The third electron miniband of a GaAs/AlGaAs superlattice with six layers in 16 nm

At zero in-plane momentum, an electron's envelope u(z) has H = −(d/dz) p (d/dz) + V, with p = (38.1/m) meV nm² for a relative mass m. These model layers repeat without end:

layer | material | d (nm) | V (meV) | m
1 | Al0.4Ga0.6As | 2.5 | 330 | 0.1
2 | GaAs | 3 | 0 | 0.067
3 | Al0.1Ga0.9As | 1.5 | 85 | 0.075
4 | Al0.2Ga0.8As | 1.5 | 165 | 0.084
5 | GaAs | 4 | 0 | 0.067
6 | Al0.1Ga0.9As | 3.5 | 85 | 0.075

Enclose miniband 3 for all Bloch vectors, in meV.

All bounds are rounded outwards (lower ones down, upper ones up). Widths, gaps and percentages come from the printed bounds.

A free (Neumann) cut lets u jump, so it can only lower the levels. A hard (Dirichlet) one forces u = 0, and can only raise them. Neither leaves any dependence on the Bloch vector. Cutting all six interfaces leaves boxes with levels V + p(jπ/d)², from j = 0 if free and j = 1 if hard. Here p ≈ 381.0, 568.7, 508.0, 453.6, 568.7, 508.0 and pπ²/d² ≈ 601.7, 623.6, 2228, 1990, 350.8, 409.3. Rounded outwards, the free levels start 0, 0, 85, 85 and the hard ones 351, 495, 624, 932.

Cutting through the middles of layers 1 and 4 leaves two wells.

between layers | lowest free levels ≥ | lowest hard levels ≤
1 and 4 | 79.0, 284.9 | 140.1, 546.9
4 and 1 | 49.5, 186.4, 360.8 | 92.3, 279.1, 563.5

Sorted, these put miniband 3 in [186.4, 279.1] and miniband 4 above 284.9, which proves a gap between them.

Each level is certified by a count. A layer's solution with end values u and w gives ⟨H − E⟩ = a(u² + w²) − 2buw, where q = √(|E − V|/p), a = pq cot qd and b = pq/sin qd (hyperbolic if E < V). Adding these forms gives an exact Schur complement, a cyclic matrix in which neighbouring interfaces couple by −b (the last by +b if u is antiperiodic). So the levels below E number Σ ⌊qd/π⌋, over layers with E > V, plus that matrix's negative pivots (Wittrick–Williams).

By Floquet theory the bottom of miniband 3 is the third periodic level. At E = 208.7, with p and q unrounded in the later columns:

layer | E − V | q | qd | a | b
1 | −121.3 | 0.5642 | 1.411 | 242.194 | 111.547
2 | 208.7 | 0.6058 | 1.817 | −86.730 | 355.247
3 | 123.7 | 0.4935 | 0.740 | 274.433 | 371.689
4 | 43.7 | 0.3104 | 0.466 | 280.209 | 313.589
5 | 208.7 | 0.6058 | 2.423 | −394.090 | 523.436
6 | 123.7 | 0.4935 | 1.727 | −39.508 | 253.772

From the interface before layer 1, the diagonal is 202.686, 155.464, 187.703, 554.642, −113.881, −433.598 and the corner entry −253.772. These rounded entries have pivots 203, 94.1, −1154, 674, −260, 0.17, of the same signs as the exact ones, so the count is 0 + 2 = 2 and the bottom is above 208.7.

The top of miniband 3 is the third antiperiodic level. At E = 234.9:

layer | E − V | q | qd | a | b
1 | −95.1 | 0.4996 | 1.249 | 224.47 | 118.96
2 | 234.9 | 0.6427 | 1.928 | −136.46 | 390.13
3 | 149.9 | 0.5432 | 0.815 | 260.17 | 379.26
4 | 69.9 | 0.3926 | 0.589 | 266.60 | 320.59
5 | 234.9 | 0.6427 | 2.571 | −569.27 | 676.50
6 | 149.9 | 0.5432 | 1.901 | −94.66 | 291.73

From the interface before layer 1, the diagonal is 129.81, 88.01, 123.71, 526.77, −302.67, −663.93 and the corner entry 291.73. These rounded entries have pivots 130, −21.0, 7369, 507, −505, −1.4, of the same signs as the exact ones, so the count is 0 + 3 = 3 and the top is below 234.9.

Bisecting on the same count gives the levels for each choice of cut:

cut at | bottom ≥ | top ≤ | excess over the last row's width | time
every interface | 85 | 624 | 1961% | –
every barrier | 186.4 | 279.1 | 254% | 0.4 s
middle of layer 1 only | 205.3 | 237.0 | 21% | 0.1 s on average
middle of layer 2 only | 141 | 308 | 539% | –
middle of layer 3 only | 180.6 | 235.0 | 108% | –
middle of layer 4 only | 197.1 | 258.9 | 136% | –
middle of layer 5 only | 135 | 293 | 504% | –
middle of layer 6 only | 190 | 320 | 397% | –
no cut | 208.70 | 234.85 | – | 64 ms

The free cut in layer 4 loses about 12 at the bottom. Adding γu² just after it and subtracting γu² just before it changes nothing in the uncut crystal, but makes the bound 205.20 at γ = 71, 208.69 at γ = 140 and 186.07 at γ = 290 meV nm. These γ are chosen from the uncut crystal's edge state, as about half, once and twice its p(du/dz)/u ≈ 143 there.

With no cut, the bottom is also at most 208.71 and the top at least 234.84, so the width lies in [26.13, 26.15]. Miniband 2 ends in [118.25, 118.26], so the gap below lies in [90.44, 90.46]. Miniband 4 starts in [326.89, 326.90], so the gap above lies in [92.04, 92.06].